Interstitial ordering on the fcc lattice, with a hard core, V₂, V₃ and V₅

The infinite fcc lattice consists of the integer points (x, y, z) with x + y + z even, with metric R² = x² + y² + z². Each site has an occupation n = 0 or 1, and H = Σ V nᵢnⱼ, counting each pair once, with couplings labelled by symmetry class. No two particles may form a pair of class 1. The particles model guest atoms in the octahedral holes of an fcc host, ignoring any lower symmetry of the host.

class | R² | example | pairs per site
1 | 2 | (0,0,0) to (1,1,0) | 6
2 | 4 | (0,0,0) to (2,0,0) | 3
3 | 6 | (0,0,0) to (2,1,1) | 12
5 | 10 | (0,0,0) to (3,1,0) | 12

Bound the least energy per site E₀ at each filling θ from 0 to close packing, for (V₂, V₃, V₅) = (8, −7, −3), (6, 1, 1), (6, 2, 1) and (4, −3, 1).

With spatial averages θ = ⟨n⟩ and P = ⟨nᵢnⱼ⟩, the energy per site is E = 3V₂P₂ + 12V₃P₃ + 12V₅P₅. An inequality that holds in every state of a small cluster can be averaged over all the cluster's symmetry images. That makes it a linear constraint on these moments in any configuration, periodic or not. Below, a, b, c, … are the values on a cluster's sites, in order, and brackets give the classes of their pairs. Coexisting domains of two structures attain the chord between their points (θ, E). Kanamori's method proves a chord to be E₀ by writing E minus the chord as a sum of nonnegative terms.

For (8, −7, −3), E = 24P₂ − 84P₃ − 36P₅. A search of periodic cells suggests these structures, with moments (θ, P₂, P₃, P₅):
I: the empty lattice; (0, 0, 0, 0); E = 0
II: particles only where 3x + 5y − z ≡ 0 mod 12 (6-site cell); (1/6, 0, 1/18, 1/36); E = −17/3
III: particles only where 2x + z ≡ 0 mod 5 (5-site cell); (1/5, 1/15, 1/15, 1/30); E = −26/5
IV: particles only where 2x + z ≡ 0 mod 4 (4-site cell); (1/4, 1/6, 1/12, 0); E = −3

On the tetrahedron a (0,−1,−1), b (2,0,0), c (1,1,0), d (1,0,1) [bc, bd, cd excluded; ab, ac, ad in class 3], the integer N = b+c+d−a has ⟨N⟩ = 2θ and ⟨N²⟩ = 4θ − 6P₃, so N(N−1) ≥ 0 gives L₁ = θ − 3P₃ ≥ 0.
On the 9-site cluster a (0,−1,−1), b (−1,0,−1), c (−1,−1,0), d (2,0,0), e (1,1,0), f (0,2,0), g (1,0,1), k (0,1,1), l (0,0,2), add these lines, whose means follow the arrows:
  a + b + c → 3θ
  dk + el + fg − (ad + ae + ag + be + bf + bk + cg + ck + cl) → −6P₃
  −(af + al + bd + bl + cd + cf) → −6P₅
  df + dl + fl − (ak + bg + ce) → 0, in a further class 4, with R² = 8
Over 56 allowed states the least sum is 0, so L₂ = θ − 2P₃ − 2P₅ ≥ 0.
Chord I–II is exact, as E + 34θ = 16L₁ + 18L₂ + 24P₂ ≥ 0.
On the regular octahedron a (1,0,−1), b (1,−1,0), c (0,0,0), d (2,0,0), e (1,1,0), f (1,0,1) [ab, ac, ad, ae, bc, bd, bf, ce, cf, de, df, ef excluded; af, be, cd in 2], N = a+b+c+d+e+f has ⟨N⟩ = 6θ and ⟨N²⟩ = 6θ + 6P₂, so (N−1)(N−2) ≥ 0 gives L₃ = 1 − 6θ + 3P₂ ≥ 0.
Chord II–III is exact, as E − (14θ − 8) = 16L₁ + 18L₂ + 8L₃ ≥ 0.
On a (−2,0,0), b (0,0,0), c (1,1,0), d (1,0,1), e (0,1,1) [bc, bd, be, cd, ce, de excluded; ab in 2; ae in 3; ac, ad in 5], N = b+c+d+e−a has ⟨N⟩ = 3θ and ⟨N²⟩ = 5θ − 2P₂ − 2P₃ − 4P₅, so N(N−1) ≥ 0 gives L₄ = θ − P₂ − P₃ − 2P₅ ≥ 0.
Chord III–IV is exact, as E − (44θ − 14) = 22L₁ + 14L₃ + 18L₄ ≥ 0.
On the regular tetrahedron a (0,0,0), b (1,1,0), c (1,0,1), d (0,1,1) [all pairs excluded], only one particle fits, so L₅ = 1 − 4θ ≥ 0.
Also 1/4 − θ = (1/4)L₅, so IV is close-packed.

So at chemical potential μ the ground state has θ = 1/6 for −34 < μ < 14 and θ = 1/5 for 14 < μ < 44. A linear program at fixed θ also bounds E₀, starting from the range that the one-site moment leaves each term alone (Fréchet's inequalities). The table gives its bound at the θ of II, III and IV as larger clusters are admitted, and the worst gap there, relative to |E| = 17/3 of II.

θ | 1/6 | 1/5 | 1/4 | gap
each term alone (Fréchet) | −20 | −24 | −30 | 476%
plus L on ≤ 4 sites | −32/3 | −64/5 | −16 | 229%
plus L on ≤ 5 sites | −20/3 | −8 | −10 | 124%
plus L on ≤ 6 sites | −20/3 | −26/5 | −3 | 18%
plus L on ≤ 9 sites | −17/3 | −26/5 | −3 | 0

For (6, 1, 1), E = 18P₂ + 12P₃ + 12P₅. The candidates are:
I: θ = 0, E = 0
V: particles only at (0,0,0), with periods (2,2,0), (2,0,2), (0,2,2) (8-site cell); (1/8, 0, 0, 0); E = 0
II: θ = 1/6, E = 1
IV: θ = 1/4, E = 4

Chord I–V is exact, as E = 18P₂ + 12P₃ + 12P₅ ≥ 0.
On a (0,0,0), b (2,0,0), c (−1,1,0), d (1,1,0), e (−1,0,1), f (1,0,1), g (0,1,1), k (2,1,1), add:
  −(a + b + c + d + e + f + g + k) → −8θ
  ab + cd + ef + gk → 4P₂
  ak + bg + cf + de → 4P₃
  bc + be + ck + ek → 4P₅
Over 21 allowed states the least sum is −1, so L₆ = 1 − 8θ + 4P₂ + 4P₃ + 4P₅ ≥ 0.
Chord V–II is exact, as E − (24θ − 3) = 3L₆ + 6P₂ ≥ 0.
Chord II–IV is exact, as E − (36θ − 5) = 2L₃ + 3L₆ ≥ 0.
So θ = 1/8 for 0 < μ < 24 and θ = 1/6 for 24 < μ < 36. At θ = 1/4 the linear program's bound, with Fréchet's inequalities always kept, drops from 4 to 3 without L₆. No other single L matters there.

For (6, 2, 1), E = 18P₂ + 24P₃ + 12P₅. The candidates are:
I: θ = 0, E = 0
V: θ = 1/8, E = 0
VI: particles only at (0,0,0), with periods (2,0,0), (0,2,0), (0,0,2) (4-site cell); (1/4, 1/4, 0, 0); E = 9/2

Chord I–V is exact, as E = 18P₂ + 24P₃ + 12P₅ ≥ 0.
On a (1,0,−1), b (1,−1,0), c (0,0,0), d (2,0,0), e (1,1,0), f (0,−1,1), g (1,0,1), k (0,1,1) [ab, ac, ad, ae, bc, bd, bf, bg, ce, cf, cg, ck, de, dg, eg, ek, fg, gk excluded; ag, be, cd, fk in 2; af, ak, bk, df, dk, ef in 3], N = a+b+c+d+e+f+g+k has ⟨N⟩ = 8θ and ⟨N²⟩ = 8θ + 8P₂ + 12P₃, so (N−1)(N−2) ≥ 0 gives L₇ = 1 − 8θ + 4P₂ + 6P₃ ≥ 0.
Chord V–VI is exact, as E − (36θ − 9/2) = (3/2)L₆ + 3L₇ + 6P₅ ≥ 0.
So θ = 1/8 for 0 < μ < 36. At θ = 1/4 the linear program's bound drops from 9/2 to 13/3 without L₆. No other single L matters there.

For (4, −3, 1), E = 12P₂ − 36P₃ + 12P₅. The candidates are:
I: θ = 0, E = 0
II: θ = 1/6, E = −5/3
IV: θ = 1/4, E = −1

On a (1,0,−1), b (0,1,−1), c (2,1,−1), d (1,−1,0), e (0,0,0), f (2,0,0), g (1,1,0), k (0,2,0), l (2,2,0), m (0,−1,1), o (2,−1,1), p (1,0,1), r (0,1,1), s (2,1,1), t (1,2,1), u (0,0,2), v (2,0,2), w (1,1,2), add:
  5(e + f + r + s) + 4(a + d + t + w) + b + c + k + l + m + o + u + v → 44θ
  4(bc + br + cs + ek + eu + fl + fv + kl + mo + mr + os + uv) − 3(ap + dg + gw + pt) − 5(ef + rs) → 26P₂
  −(ak + al + bp + bt + cp + ct + du + dv + gm + go + gu + gv + kp + lp + mw + ow) − 4(ar + as + dr + ds + et + ew + ft + fw) − 5(am + ao + bd + bf + cd + ce + eo + fm + ks + kw + lr + lw + rv + su + tu + tv) − 10(es + fr) → −148P₃
  5(bu + cv + km + lo) + 2(aw + dt) + au + av + bw + cw + dk + dl + mt + ot → 32P₅
  3(bm + co + ku + lv) − (bs + cr + el + ev + fk + fu + ms + or) − 2(at + dw) → 0, in class 4
Over 631 allowed states the least sum is 0, so L₈ = 22θ + 13P₂ − 74P₃ + 16P₅ ≥ 0.
On a cluster of 22 sites, optimized weights (not listed), checked on all 2,869 allowed states, give L₉ = 65θ + 102P₂ − 245P₃ + 100P₅ ≥ 0.
Chord I–II is exact, as E + 10θ = (113/83)L₁ + (6/83)L₈ + (9/83)L₉ ≥ 0.
Chord II–IV is exact, as E − (8θ − 3) = 16L₁ + 3L₆ ≥ 0.
So θ = 1/6 for −10 < μ < 8.

The searches whose results were kept took 0.6 s, with candidate clusters and inequalities already listed.